Stability against breakup of charges (+3, +3, −2, −4) of masses (10, 1, 1, 1) in a plane

Four point charges move in a continuous plane, with H = Σ pᵢ²/2mᵢ + Σᵢ<ⱼ qᵢqⱼ/rᵢⱼ and ħ = 1. Particles 1 to 4 have charges +3, +3, −2, −4 and masses 10, 1, 1, 1. E is the bottom of the spectrum, at zero total momentum. Labels such as 13 name groups of particles. Is there a bound state, and by how much?

All bounds are rounded outwards (lower ones down, upper ones up). Percentages come from the printed numbers and, except the first trial function's, are rounded down.

By the HVZ theorem the continuum starts at the lowest breakup into two fragments. A trial energy proves binding only against lower bounds on those. A fragment with no attraction counts as 0, and a pair with attraction −g/r and ν = 1/mᵢ + 1/mⱼ has −2g²/ν. Triples are bounded below by a verified local energy (Barta) or by their pairs. Upper bounds come from Gaussians or from their own breakups. Rounded outwards:
13: g = 6, ν = 1.1, energy [−65.46, −65.45]
14: g = 12, ν = 1.1, energy [−261.82, −261.81]
23: g = 6, ν = 2, energy −36
24: g = 12, ν = 2, energy −144
123: [−65.56, −65.45], not shown to be below its pair 13
124: [−288.52, −286.95], at least 9.5% below its pair 14
134: [−262.26, −261.81], not shown to be below its pair 14
234: [−144.23, −144.00], not shown to be below its pair 24

The breakups are:
fragments | their charges | energy
14 + 23 | −1, +1 | [−297.82, −297.81]
124 + 3 | +2, −2 | [−288.52, −286.95]
134 + 2 | −3, +3 | [−262.26, −261.81]
13 + 24 | +1, −1 | [−209.46, −209.45]
234 + 1 | −3, +3 | [−144.23, −144.00]
123 + 4 | +4, −4 | [−65.56, −65.45]
12 + 34 | +6, −6 | 0
The lowest is 14 + 23. If the lowest breakup has oppositely charged fragments, their 1/r tail binds them. Here every breakup is of that type. So the system is bound whatever a trial function gives.

A first trial function is exp(−Σ aᵢⱼrᵢⱼ²), with a₁₃ = 1.2, a₁₄ = 190, a₂₃ = 14, a₂₄ = 1.0 and the rest zero. Its kinetic energy is Σaν ≈ (1.2 × 1.1 + 190 × 1.1 + 14 × 2 + 1.0 × 2) ≈ 240. Each ⟨1/r⟩ is √(2π/Ω), where Ω is the pair's resistance in a network of conductances aᵢⱼ: Ω₁₂ = 0.4762, Ω₁₃ = 0.4698, Ω₁₄ = 0.005249, Ω₂₃ = 0.06876, Ω₂₄ = 0.4764, Ω₃₄ = 0.4704. The potential energy is 9 × 3.632 − 6 × 3.657 − 12 × 34.60 − 6 × 9.559 − 12 × 3.632 + 8 × 3.655 ≈ −476. The total, about −236, is 21% short of −297.82.

Sums of such Gaussians, with every aᵢⱼ locally optimized as a random search adds terms, under a growing cap on their widths, give in ball arithmetic the upper bounds U. Margins are relative, and rounded down.
Gaussians | U | margin below −297.82 | seconds
1 | −236 | −20.8% | 0.02
3 | −289 | −2.97% | 0.09
8 | −304 | 2.07% | 0.3
20 | −313.39 | 5.22% | 0.9
60 | −315.67 | 5.99% | 2.7
200 | −315.94 | 6.08% | 10

U first passes −297.82 with eight Gaussians. The system is bound, by at least 18.1. A separate splitting of H into triples gives E ≥ −342.5, so the binding energy is at most 44.7.

In the last trial state (⟨1/r⟩ is rounded so as to raise the energy, and ⟨r⟩ is uncertified):
pairs | qᵢqⱼ | ⟨1/r⟩ | ⟨r⟩ | ⟨r⟩ of the pair alone
12 | +9 | 11.456 | 0.142 | –
13 | −6 | 10.682 | 0.179 | 0.0917
14 | −12 | 41.106 | 0.0501 | 0.0458
23 | −6 | 11.641 | 0.167 | 0.167
24 | −12 | 14.822 | 0.138 | 0.0833
34 | +8 | 8.7611 | 0.187 | –